The octupole polarizability of a Coulomb tail with a modified core, in two dimensions

One particle moves in the 2D continuum with H = −½∇² + V and V = −(3/2)/(r + 1). The positive function ψ = (1 + r) exp(−r) solves Hψ = Eψ with E = −1/2, and so is the ground state. For W = r³ cos 3φ, bound α = 2⟨Wψ|(H − E)⁻¹|Wψ⟩/⟨ψ|ψ⟩ from both sides, using only averages in ψ. Bounds are rounded outwards. Widths are taken from the printed bounds; other table entries, intermediate steps and diagnostics use unrounded values.

As an exception, percentages come from the printed numbers.

The density ψ² has ⟨r⁴⟩ = 175/6, ⟨r⁵⟩ = 110, ⟨r⁶⟩ = 945/2, ⟨r⁷⟩ = 2275 and ⟨r⁸⟩ = 24255/2. With u = rψ′/ψ, ⟨u²r⁴⟩ = 315, ⟨u²r⁵⟩ = 1575 and ⟨u²r⁶⟩ = 17325/2, and by parts ⟨2urᵏ⟩ = −(k + 2)⟨rᵏ⟩. The angular factor Y = cos 3φ has mean square 1/2, and −r²∇²Y = 9Y.

For a trial response Fψ, the energy above E is ½⟨|∇F|²⟩, so Hylleraas's principle reads α ≥ ⟨4FW − |∇F|²⟩. With F = f(r)Y this is (1/2)⟨4fr³ − f′² − 9f²/r²⟩. The best multiple of r³ gives Kirkwood's α ≥ (1/2)×945²/525 = 1701/2 = 850.5. Adding r⁴ gives the matrix [525, 2310; 2310, 23625/2] and source v = (945, 4550), so f = 355r³/471 + 112r⁴/471 and α ≥ (1/2)×(845075/471) = 845075/942 ≈ 897.10.

From above, take any flow J that carries the induced charge, −∇·(ψ²J) = 2ψ²W. Then ⟨4FW − |∇F|²⟩ = ⟨|J|² − |J − ∇F|²⟩, so α ≤ ⟨|J|²⟩ (Thomson's principle), with no need for a gap. For J = aY r̂ + br∇Y, any a(r) fixes 9b = 2r⁴ + ra′ + (1 + 2u)a, and α ≤ (1/2)⟨a² + 9b²⟩. A purely angular flow gives α ≤ (2/9)⟨r⁸⟩ = 2695. For a = cr², the bound is (1/18)[48510 − 2×4725c + Bc²], with B = 4×315 − 18×(175/6) = 735. At c = 45/7 it is α ≤ 2015/2 ≈ 1008. Two terms have B = [735, 3220; 3220, 32445/2] and the source 5v, so a = 5545r²/2539 + 2460r³/2539 and α ≤ 13667255/15234 ≈ 897.16.

With n terms on each side (powers 3, 4, 5, 6, … in f, and one lower in a):
n | ms | α ≥ | α ≤ | width/α
1 | 1 | 850 | 1010 | 18%
2 | 3 | 897.107 | 897.155 | 0.0054%
3 | 6 | 897.125 | 897.136 | 0.0012%
4 | 8 | 897.1288 | 897.1318 | 0.00033%
6 | 20 | 897.13001 | 897.13032 | 3.5×10⁻⁵%
8 | 36 | 897.130114 | 897.130159 | 5.0×10⁻⁶%

Before rounding, the width is exactly ⟨|J − ∇F|²⟩. The flow accounts for 71% of it at n = 1 and 52% at n = 2. Kirkwood's value, 1701/2, is 5.2% too low. Read backwards with the last row, Unsöld's α ≤ 2⟨W²⟩/Δ limits the gap Δ from E to this channel's spectrum to at most 0.5267, which says less than the continuum's threshold, 1/2 above E.